A ferromagnet with one antiferromagnetic bond on a graph of seven sites and eleven bonds

For spins ½, Dᵢⱼ = 1/4 − Sᵢ·Sⱼ projects a pair on its singlet. Up to which K is the polarized state, of energy 0, a ground state?
  (a) H = D₁₂ + D₁₃ + D₂₄ + D₃₄ + D₃₅ + D₃₆ + D₃₇ + D₅₆ + D₅₇ + D₆₇ − K·D₂₅
  (b) H = 4D₁₂ + 3D₁₃ + 4D₂₄ + 4D₂₅ + 3D₃₄ + 4D₃₆ + 4D₃₇ + 2D₅₆ + 2D₅₇ + 4D₆₇ − K·D₃₅
  (c) H = D₁₂ + D₂₄ + 3D₂₅ + D₃₄ + D₃₅ + 3D₃₆ + 3D₃₇ + D₅₆ + D₅₇ + D₆₇ − K·D₁₃
  (d) H = D₁₂ + D₁₃ + D₂₄ + D₂₅ + D₃₅ + D₃₆ + D₃₇ + D₅₆ + D₅₇ + D₆₇ − K·D₃₄

Bounds are rounded outwards (lower ones down, upper ones up).

(a) By the octopus inequality of Caputo, Liggett and Richthammer, a star of positive couplings obeys Σᵢ JᵢDₖᵢ ≥ Σ JᵢJⱼDᵢⱼ/ΣJ, summed over the pairs of its ends, just as a star of conductances equals a mesh. Remove sites 1, 4, 6, 7 and 3 in turn:
  D₁₂ + D₁₃ ≥ (1/2)D₂₃
  D₂₄ + D₃₄ ≥ (1/2)D₂₃, making D₂₃
  D₃₆ + D₅₆ + D₆₇ ≥ (1/3)D₃₅ + (1/3)D₃₇ + (1/3)D₅₇, making (4/3)D₃₅, (4/3)D₃₇ and (4/3)D₅₇
  (4/3)D₃₇ + (4/3)D₅₇ ≥ (2/3)D₃₅, making 2D₃₅
  D₂₃ + 2D₃₅ ≥ (2/3)D₂₅
So H ≥ (2/3 − K)D₂₅, whatever the number of flipped spins.

One flipped spin with amplitudes cᵢ has 2⟨ψ|Dᵢⱼ|ψ⟩ = (cᵢ − cⱼ)². Take the network's voltages, in reverse order: c₂ = 6, c₅ = 0,
  c₃ = (2c₅ + c₂)/3 = 2
  c₇ = (c₃ + c₅)/2 = 1
  c₆ = (c₃ + c₅ + c₇)/3 = 1
  c₄ = (c₂ + c₃)/2 = 4
  c₁ = (c₂ + c₃)/2 = 4
Then 2⟨ψ|H|ψ⟩ = 2² + 2² + 2² + 2² + 2² + 1² + 1² + 1² + 1² − 6²K = 24 − 36K. The threshold is exactly K = 2/3 ≈ 0.6667.

Subtracting the mean of c leaves this unchanged, and makes the squared norm 74 − 18²/7 = 194/7. At K = 1, then, the ground-state energy is at least 2/3 − 1 = −1/3 ≥ −0.3334 and at most (24 − 36)/(2·(194/7)) = −21/97 ≤ −0.2164. Numerically (uncertified) it is −0.231.

(b) Remove sites 1, 4, 2, 6 and 7 in turn:
  4D₁₂ + 3D₁₃ ≥ (12/7)D₂₃
  4D₂₄ + 3D₃₄ ≥ (12/7)D₂₃, making (24/7)D₂₃
  (24/7)D₂₃ + 4D₂₅ ≥ (24/13)D₃₅
  4D₃₆ + 2D₅₆ + 4D₆₇ ≥ (4/5)D₃₅ + (8/5)D₃₇ + (4/5)D₅₇, making (172/65)D₃₅, (28/5)D₃₇ and (14/5)D₅₇
  (28/5)D₃₇ + (14/5)D₅₇ ≥ (28/15)D₃₅, making (176/39)D₃₅
So H ≥ (176/39 − K)D₃₅.

The voltages are c₃ = 39, c₅ = 0,
  c₇ = (2c₃ + c₅)/3 = 26
  c₆ = (2c₃ + c₅ + 2c₇)/5 = 26
  c₂ = (7c₅ + 6c₃)/13 = 18
  c₄ = (4c₂ + 3c₃)/7 = 27
  c₁ = (4c₂ + 3c₃)/7 = 27
Then 2⟨ψ|H|ψ⟩ = 4·9² + 3·12² + 4·9² + 4·18² + 3·12² + 4·13² + 4·13² + 2·26² + 2·26² − 39²K = 6864 − 1521K. The threshold is exactly K = 176/39 ≈ 4.5128.

The squared norm becomes 4655 − 163²/7 = 6016/7. At K = 5, then, the ground-state energy is at least 176/39 − 5 = −19/39 ≥ −0.4872 and at most (6864 − 7605)/(2·(6016/7)) ≤ −0.4311. Numerically it is −0.434.

(c) Remove sites 4, 2, 6, 7 and 5 in turn:
  D₂₄ + D₃₄ ≥ (1/2)D₂₃
  D₁₂ + (1/2)D₂₃ + 3D₂₅ ≥ (1/9)D₁₃ + (2/3)D₁₅ + (1/3)D₃₅, making (4/3)D₃₅
  3D₃₆ + D₅₆ + D₆₇ ≥ (3/5)D₃₅ + (3/5)D₃₇ + (1/5)D₅₇, making (29/15)D₃₅, (18/5)D₃₇ and (6/5)D₅₇
  (18/5)D₃₇ + (6/5)D₅₇ ≥ (9/10)D₃₅, making (17/6)D₃₅
  (2/3)D₁₅ + (17/6)D₃₅ ≥ (34/63)D₁₃, making (41/63)D₁₃
So H ≥ (41/63 − K)D₁₃.

The voltages are c₁ = 63, c₃ = 0,
  c₅ = (17c₃ + 4c₁)/21 = 12
  c₇ = (3c₃ + c₅)/4 = 3
  c₆ = (3c₃ + c₅ + c₇)/5 = 3
  c₂ = (2c₁ + 6c₅ + c₃)/9 = 22
  c₄ = (c₂ + c₃)/2 = 11
Then 2⟨ψ|H|ψ⟩ = 41² + 11² + 3·10² + 11² + 12² + 3·3² + 3·3² + 9² + 9² − 63²K = 2583 − 3969K. The threshold is exactly K = 41/63 ≈ 0.6508.

The squared norm becomes 4736 − 114²/7 = 20156/7. At K = 1, then, the ground-state energy is at least 41/63 − 1 = −22/63 ≥ −0.3493 and at most (2583 − 3969)/(2·(20156/7)) ≤ −0.2406. Numerically it is −0.246.

(d) Remove sites 1, 2, 6, 7 and 5 in turn:
  D₁₂ + D₁₃ ≥ (1/2)D₂₃
  (1/2)D₂₃ + D₂₄ + D₂₅ ≥ (1/5)D₃₄ + (1/5)D₃₅ + (2/5)D₄₅, making (6/5)D₃₅
  D₃₆ + D₅₆ + D₆₇ ≥ (1/3)D₃₅ + (1/3)D₃₇ + (1/3)D₅₇, making (23/15)D₃₅, (4/3)D₃₇ and (4/3)D₅₇
  (4/3)D₃₇ + (4/3)D₅₇ ≥ (2/3)D₃₅, making (11/5)D₃₅
  (11/5)D₃₅ + (2/5)D₄₅ ≥ (22/65)D₃₄, making (7/13)D₃₄
So H ≥ (7/13 − K)D₃₄.

The voltages are c₃ = 13, c₄ = 0,
  c₅ = (11c₃ + 2c₄)/13 = 11
  c₇ = (c₃ + c₅)/2 = 12
  c₆ = (c₃ + c₅ + c₇)/3 = 12
  c₂ = (2c₄ + 2c₅ + c₃)/5 = 7
  c₁ = (c₂ + c₃)/2 = 10
Then 2⟨ψ|H|ψ⟩ = 3² + 3² + 7² + 4² + 2² + 1² + 1² + 1² + 1² − 13²K = 91 − 169K. The threshold is exactly K = 7/13 ≈ 0.5385.

The squared norm becomes 727 − 65²/7 = 864/7. At K = 1, then, the ground-state energy is at least 7/13 − 1 = −6/13 ≥ −0.4616 and at most (91 − 169)/(2·(864/7)) = −91/288 ≤ −0.3159. Numerically it is −0.336.